Building a superpotential for the Lennard-Jones (8,6) potential in four dimensions, one function at a time

In the continuum in four dimensions, H = −∇² + V(r) (ħ = 1, mass ½), with V(r) = 150(3/r⁸ − 4/r⁶). Bound the lowest level E with ℓ = 0 and with ℓ = 2 by factorizing H. Errors are relative to the binding energy.

Bounds are rounded outwards (lower ones down, upper ones up). Errors come from the printed numbers, unless stated otherwise; those marked "under" are worst cases, rounded up.

For ℓ = 0 and any φ(r), let A = d/dr − 3/(2r) + φ. On reduced radial functions H = A†A + L, where L = V + φ′ + 3φ/r − φ², so E ≥ inf L (Barta), as A†A ≥ 0. If the solution of Au = 0 has a finite norm and energy, it gives the upper bound ⟨L⟩. Maximizing inf L is a convex problem. Of 30 candidate terms, each step adds the one that does best and can be rounded and proved in interval arithmetic, with near ties going to the shorter formula. A few of the others, picked by rank, are compared with it, using unrounded and uncertified optima. The tables give each step's bounds, L at a few radii, and the time to round and prove the lower bound. Errors are measured from the middle of the node count's interval.

1. Alone, r e^(−4r²) leaves an error of 52%. Using r/√(25 + r²) instead would make it about the same, and using r/(25 + r²) instead would make it about the same. With φ = −113r e^(−4r²), L = 450/r⁸ − 600/r⁶ − 452e^(−4r²) + 904r²e^(−4r²) − 12769r²e^(−8r²) ≥ −146.1, tightest at r ≈ 1.0.
2. Adding r/(4 + r²) removes 96% of the error. That gain would be 99.9% as large with r e^(−0.5r), 98% with e^(−0.2r) and 90% with 1/r⁴. With φ = −425r e^(−4r²) + 32.7r/(4 + r²), L = 450/r⁸ − 600/r⁶ + 130.8/(4 + r²) − 1134.69r²/(4 + r²)² − 1700e^(−4r²) + 3400r²e^(−4r²) + 27795r²e^(−4r²)/(4 + r²) − 180625r²e^(−8r²) ≥ −98, tightest at r ≈ 0.93 and 1.1.
3. Adding 1/r⁴ removes 31% of the error. That gain would be 81% as large with e^(−5r), 52% with 1/r and 37% with r e^(−0.04r²). With φ = −279r e^(−4r²) + 41r/(4 + r²) − 4.22/r⁴, L = 432.1916/r⁸ − 600/r⁶ + 4.22/r⁵ + 346.04/(r³(4 + r²)) + 164/(4 + r²) − 1763r²/(4 + r²)² − 2354.76e^(−4r²)/r³ − 1116e^(−4r²) + 2232r²e^(−4r²) + 22878r²e^(−4r²)/(4 + r²) − 77841r²e^(−8r²) ≥ −97.4, tightest at r ≈ 0.97 and 1.2.
4. Adding e^(−2r) removes 98% of the error. That gain would be 98% as large with 1/r². With φ = 22r e^(−4r²) + 38.4r/(4 + r²) − 19.513/r⁴ + 74.676e^(−2r), φ′ = 22(1 − 8r²)e^(−4r²) − 38.4(2 + r)(r − 2)/(4 + r²)² + 78.052/r⁵ − 149.352e^(−2r) and L ≥ −96.102, tightest at r ≈ 0.97 and 1.2.
5. Adding e^(−0.5r) removes 93% of the error. That gain would be 99.7% as large with r/(0.25 + r²). With φ = 10r e^(−4r²) + 49.6r/(4 + r²) − 19.388/r⁴ + 91.618e^(−2r) − 7.315e^(−0.5r), φ′ = (10 − 80r²)e^(−4r²) − 49.6(2 + r)(r − 2)/(4 + r²)² + 77.552/r⁵ − 183.236e^(−2r) + 3.6575e^(−0.5r) and L ≥ −96.0757, tightest at r ≈ 0.89 and 1.3.

A validated node count gives −96.0737359 < E < −96.0737357.
step | lower | error | upper | error | L(0.8) | L(0.97) | L(1) | L(1.1) | L(1.2) | time
1 | −146.1 | 52% | u ∉ L² | – | 354.3 | −143.4 | −146.0 | −124.6 | −93.8 | 30 ms
2 | −98 | 2.0% | ∞ | – | 30.2 | −97.3 | −96.9 | −97.8 | −96.8 | 0.3 s
3 | −97.4 | 1.4% | −95.91 | 0.17% | 43.6 | −97.3 | −97.1 | −97.0 | −97.3 | 90 ms
4 | −96.102 | 0.029% | −96.07359 | 0.00015% | −95.990 | −96.102 | −96.097 | −96.086 | −96.100 | 0.2 s
5 | −96.0757 | 0.0020% | −96.07373528 | under 7×10⁻⁷% | −95.742 | −96.0734 | −96.0743 | −96.0750 | −96.0747 | 0.2 s

Refitting without one term multiplies the final unrounded error by 17 (r e^(−4r²)), 88 (r/(4 + r²)), 910 (1/r⁴), 110 (e^(−2r)) and 16 (e^(−0.5r)). At step 5 the dual optimum (uncertified), the lowest-energy distribution that these terms can't rule out, puts probabilities 0.1242, 0.6543 and 0.2215 at r ≈ 0.9001, 1.056 and 1.270. Its ⟨r⟩ ≈ 1.08 and ⟨V⟩ ≈ −120 compare with the true 1.08 and −120.

For ℓ = 2, L = V + φ′ + 7φ/r − φ².

1. Alone, r/(25 + r²) leaves an error of 51%. Using r e^(−0.04r²) instead would make it about the same, and using r e^(−0.2r) instead would make it about the same. With φ = 101r/(25 + r²), L = 450/r⁸ − 600/r⁶ + 808/(25 + r²) − 10403r²/(25 + r²)² ≥ −134.4, tightest at r ≈ 1.0.
2. Adding r e^(−4r²) removes 41% of the error. That gain would be 64% as large with e^(−5r). With φ = 114r/(25 + r²) − 230r e^(−4r²), L = 450/r⁸ − 600/r⁶ + 912/(25 + r²) − 13224r²/(25 + r²)² − 1840e^(−4r²) + 1840r²e^(−4r²) + 52440r²e^(−4r²)/(25 + r²) − 52900r²e^(−8r²) ≥ −115.7, tightest at r ≈ 0.99 and 5.4.
3. Adding r e^(−0.25r²) removes 94% of the error. That gain would be 99.9% as large with r/(4 + r²). With φ = 101r/(25 + r²) − 390r e^(−4r²) + 5.1r e^(−0.25r²), φ′ = −101(5 + r)(r − 5)/(25 + r²)² + 390(8r² − 1)e^(−4r²) + 2.55(2 − r²)e^(−0.25r²) and L ≥ −90.6, tightest at r ≈ 0.95 and 1.2.

A validated node count gives −89.08 < E < −89.07.
step | lower | error | upper | error | L(0.9) | L(0.97) | L(1) | L(1.1) | L(1.2) | time
1 | −134.4 | 51% | ∞ | – | −65.0 | −129.5 | −134.3 | −116.3 | −87.2 | 20 ms
2 | −115.7 | 30% | ∞ | – | −79.3 | −114.7 | −115.3 | −99.1 | −78.2 | 50 ms
3 | −90.6 | 1.7% | ∞ | – | −86.1 | −90.4 | −89.9 | −90.2 | −90.4 | 0.1 s

At step 3 the dual optimum (uncertified), the lowest-energy distribution that these terms can't rule out, puts probabilities 0.4118, 0.5877 and 0.0005 at r ≈ 0.9579, 1.173 and 5.145. Its ⟨r⟩ ≈ 1.09 and ⟨V⟩ ≈ −120 compare with the true 1.09 and −119.